Tangent bounds for a 2D quantum dot with 11 electrons (9 up, 2 down) at coupling 1/2

In the 2D continuum and in oscillator units, 11 electrons (9 up, 2 down) have H = Σ (pᵢ² + rᵢ²)/2 + Σ 1/(2rᵢⱼ), with 55 pairs. Bound the lowest energy E.

Final and intermediate bounds are rounded outwards (lower ones down, upper ones up), with their coefficients rounded in the safe direction. Gaps come from the printed bounds.

1. No repulsion. The shells hold 1, 2, 3, 3 up and 1, 1 down, with 18 quanta in all, so E ≥ 18 + 11 = 29.

2. One tangent. 1/r is convex in r², so 1/r ≥ 3/(2d) − r²/(2d³) for any d > 0, which leaves a solvable oscillator. The sum of rᵢⱼ² is the particle number times the sum of squared distances from the centre of mass, so only the relative modes soften, to a frequency Ω. Here Ω² = 1 − 5.5/d³ and the constant is 41.25/d. Filling shells, the relative modes give at least 28Ω. At and near the optimized d:
d = 2.3: Ω = √(1 − 5.5/2.3³) ≥ 0.7402 and E ≥ 1 + 28·0.7402 + 41.25/2.3 ≥ 39.660
d = 2.6: Ω = √(1 − 5.5/2.6³) ≥ 0.8288 and E ≥ 1 + 28·0.8288 + 41.25/2.6 ≥ 40.071
d = 3.2: Ω = √(1 − 5.5/3.2³) ≥ 0.9122 and E ≥ 1 + 28·0.9122 + 41.25/3.2 ≥ 39.432

3. A tangent for each kind of pair. Take d = 2.34 for the 18 ↑↓ pairs, 2.73 for the 36 ↑↑ pairs and 2.3 for the one ↓↓ pair.
The ↑ and ↓ clouds oscillate against each other at √(1 − 5.5/2.34³) ≥ 0.7554.
Within ↑ there are at least 25 quanta with zero-point motion, at √(1 − 4.5/2.73³ − 1/2.34³) ≥ 0.8371.
Within ↓ there are at least 2 quanta with zero-point motion, at √(1 − 1/2.3³ − 4.5/2.34³) ≥ 0.7527.
E ≥ 1 + 0.7554 + 25·0.8371 + 2·0.7527 + 13.5/2.34 + 27/2.73 + 0.75/2.3 ≥ 40.173.

4. A determinant. Fill the unit oscillator's orbitals, labelled by right and left circular quanta: (0,0) (1,0) (0,1) (2,0) (1,1) (0,2) (3,0) (2,1) (0,3) for spin up; (0,0) (1,0) for spin down. The pair distribution follows from the form factors ⟨a|e^(ik·r)|b⟩, quoted without e^(−x/2), where x = k²/2. Each mode contributes the Laguerre polynomial Lₙ(y) on the diagonal, and the squared modulus (m!/n!)y^(n−m)[Lₘ^(n−m)(y)]² between m < n quanta, with y = x/2.
The diagonal form factors sum to 11 − 9x + 15x²/8 − 5x³/48, whose square is 121 − 198x + 489x²/4 − 865x³/24 + 345x⁴/64 − 25x⁵/64 + 25x⁶/2304.
Exchange removes the sum of all squared moduli, 9 + 27x²/4 − 2x³ + 151x⁴/192 − 19x⁵/192 + 25x⁶/2304 (spin up) and 2 + x²/4 (spin down).
Halving the rest, Σ⟨e^(ik·rᵢⱼ)⟩ = (55 − 99x + 461x²/8 − 817x³/48 + 221x⁴/96 − 7x⁵/48)e^(−x). By Fourier transformation, xʲe^(−x) adds to ⟨rˢ⟩ the Gaussian's value times (−s/2)(1 − s/2)…(j − 1 − s/2).
In Σ⟨1/rᵢⱼ⟩ the powers of x count as 1, 1/2, 3/4, 15/8, … times √(π/2), which gives (55 − 99/2 + 1383/32 − 4085/128 + 7735/512 − 2205/512)·√(π/2) ≤ 34.599.
No particle can lose a quantum, so the centre of mass is in its ground state, and the relative motion has the oscillator energy 18 + 10 = 28, half of it kinetic.

5. The upper bound. Stretching only the relative coordinates by t gives ⟨H⟩ ≤ 1 + 14/t² + 14t² + 17.300/t. At t = 1.14, E ≤ 45.143.

Result: 40.173 ≤ E ≤ 45.143. Relative to the trial energy's rise above step 1, 16.143, the gaps are 31.4% (one tangent) and 30.8% (tangents by spin). The trial state's pairs have an rms distance of 1.14·√(11·28/55) ≈ 2.70 and a mean 1/r of 0.552, where step 2's tangent at d = 2.6 credits them with 0.370.

The single tangent and the same determinant at other couplings, with gaps relative to the upper bound's rise above 29:
Coupling 0.1: 31.3004 ≤ 1 + 28·√(1 − 1.1/2.4³) + 8.25/2.4 ≤ E ≤ 1 + 14(1.03² + 1/1.03²) + 3.4599/1.03 ≤ 32.4081, a gap of 32.5%
Coupling 0.3: 35.768 ≤ 1 + 28·√(1 − 3.3/2.5³) + 24.75/2.5 ≤ E ≤ 1 + 14(1.09² + 1/1.09²) + 10.3797/1.09 ≤ 38.940, a gap of 31.9%
Coupling 0.75: 45.256 ≤ 1 + 28·√(1 − 8.25/2.7³) + 61.875/2.7 ≤ E ≤ 1 + 14(1.2² + 1/1.2²) + 25.94925/1.2 ≤ 52.507, a gap of 30.8%
Coupling 1.25: 55.053 ≤ 1 + 28·√(1 − 13.75/2.9³) + 103.125/2.9 ≤ E ≤ 1 + 14(1.32² + 1/1.32²) + 43.24875/1.32 ≤ 66.193, a gap of 30.0%
Coupling 2.5: 77.06 ≤ 1 + 28·√(1 − 27.5/3.3³) + 206.25/3.3 ≤ E ≤ 1 + 14(1.55² + 1/1.55²) + 86.4975/1.55 ≤ 96.27, a gap of 28.6%